Quantum bond vibrations in a C₁₇H₁₃⁺ skeleton with one five-membered ring and two six-membered rings

In a Su–Schrieffer–Heeger model without Coulomb terms, 16 π electrons in all, each of spin ½, move on 17 carbon atoms, bonded along 1–2–3–4–5–6–7–8–9–10–5, 1–17–16–4, 6–11–12–13–14–15–11. The one-electron matrix h has −t on each of the 19 bonds, and each t is the coordinate of its own untruncated oscillator, with the potential (t − 1)²/κ and the quantum ω. In units of an unstrained bond's hopping, κ = 0.4 and ω = 0.2. Enclose the ground energy E, counted from the free oscillators' zero-point energy.

Bounds are rounded outwards (lower ones down, upper ones up), and both terms of a bond's energy are rounded so as to lower it. The tables' gaps come from the printed numbers.

At t = 1, det(x + h) = (x − 1)(x + 1)(x² + x − 1)(x¹³ − x¹² − 16x¹¹ + 15x¹⁰ + 97x⁹ − 84x⁸ − 281x⁷ + 221x⁶ + 403x⁵ − 282x⁴ − 267x³ + 161x² + 63x − 32). The occupied Hückel levels are −2.400, −2.087, −1.844, −1.320, −1.176, −1.000, −0.771, −0.618, which before rounding give −22.433. A Lewis structure that doubles 2–3, 4–5, 6–11, 7–8, 9–10, 12–13, 14–15, 16–17, at t = 1.4, gives E ≤ −8·2.4 = −19.2.

At any geometry the electrons' energy is at least −tr|X| − μ, with X = h − μ, and tr|X| ≤ tr(A + XA⁻¹X)/2 for every matrix A > 0. That is quadratic in the t's, so H lies above a set of softened harmonic oscillators. For μ = 0 and a diagonal A, each atom adds −A/2. A bond gains −ct², with c the mean of 1/A on its two atoms, and its ground energy is −c/(1 − κc) + (ω/2)(√(1 − κc) − 1).
A = 1.9, as in McClelland's bound, gives E ≥ −17·0.95 − 19(0.6667 + 0.0112) = −29.0301. Better, take A = 1.8 on the 13 atoms with two bonds and 2.2 on the four atoms with three bonds:
ten bonds of type 2–2: c = 5/9, 1 − κc = 7/9, energy −0.7143 − 0.0119
six bonds of type 2–3: c = 50/99, 1 − κc = 79/99, energy −0.633 − 0.0107
three bonds of type 3–3: c = 5/11, 1 − κc = 9/11, energy −0.5556 − 0.0096
So E ≥ −(13·1.8 + 4·2.2)/2 − 10·0.7262 − 6·0.6437 − 3·0.5652 = −28.9198.

From above, relaxing the bonds to t = 1 + κp, with p the bond order, moves the levels to −2.92, −2.58, −2.30, −1.63, −1.45, −1.28, −0.98, −0.90, at an elastic cost of 2.830. From the unrounded levels, that determinant gives E ≤ −25.243, and mixing in states with one phonon and one electron–hole pair gives E ≤ −25.332 (20 ms). The unrounded levels' HOMO–LUMO gap goes from 0.200 to 0.497. The tables give upper minus lower bound relative to the upper bound's gain over Hückel, here 2.899. The choice A = |X|, with μ at the Fermi level, makes the inequality exact at one geometry. At the relaxed one its diagonal is 1.67, 1.70, 1.64, 1.96, 1.90, 1.95, 1.62, 1.69, 1.66, 1.65, 1.81, 1.53, 1.55, 1.55, 1.53, 1.64, 1.70. The first two rows are worked above, and each later bound is a separate certificate with a full matrix A.
A | E ≥ | gap
a number | −29.0301 | 128%
by number of bonds | −28.9198 | 124%
|X| with every t ≈ 1.24 | no bound: the oscillators are unstable | undefined
|X| at the relaxed geometry | −25.809 | 16%
optimized (10 ms) | −25.722 | 13%

At the relaxed geometry the comparison potential touches the true one and is convex, so for classical nuclei that geometry is the global minimum (to 10⁻⁶ in energy). The optimized A leaves frequencies of 0.50 to 0.89 times ω. Against the determinant it loses 0.479, 9.9% of that in the potential's minimum and 90.1% in zero-point energy, while the phonon admixture gains 0.089. Uncertified:
bonds | Hückel p | relaxed t | mean t in the lower bound
1–2, 1–17 | 0.64 | 1.26 | 1.25
2–3, 16–17 | 0.69 | 1.28 | 1.27
3–4, 4–16 | 0.57 | 1.24 | 1.23
4–5 | 0.45 | 1.17 | 1.17
5–6 | 0.42 | 1.17 | 1.18
5–10 | 0.62 | 1.25 | 1.24
6–7 | 0.50 | 1.19 | 1.21
6–11 | 0.61 | 1.25 | 1.22
7–8 | 0.74 | 1.30 | 1.28
8–9 | 0.57 | 1.23 | 1.23
9–10 | 0.68 | 1.27 | 1.27
11–12, 11–15 | 0.40 | 1.15 | 1.17
12–13, 14–15 | 0.82 | 1.35 | 1.29
13–14 | 0.36 | 1.12 | 1.17

one change | range of relaxed t | E ≥, relaxed A | E ≥, optimized A | E ≤ | gap
ω = 0.03 | as above | −25.329 | −25.324 | −25.258 | 2.3%
ω = 0.3 | as above | −26.092 | −25.930 | −25.368 | 19%
ω = 0.5 | as above | −26.657 | −26.310 | −25.429 | 29%
ω = 1 | as above | −28.071 | −27.144 | −25.547 | 51%
κ = 0.1 | 1.03 to 1.08 | −23.303 | −23.290 | −23.159 | 18%
κ = 0.2 | 1.07 to 1.17 | −24.147 | −24.114 | −23.884 | 16%
κ = 0.3 | 1.09 to 1.26 | −24.977 | −24.923 | −24.608 | 14%
κ = 1.2 | 1.26 to 2.09 | unstable | −31.983 | −31.138 | 9.7%
κ = 1.5 | 1.29 to 2.38 | unstable | −34.316 | −33.326 | 9.1%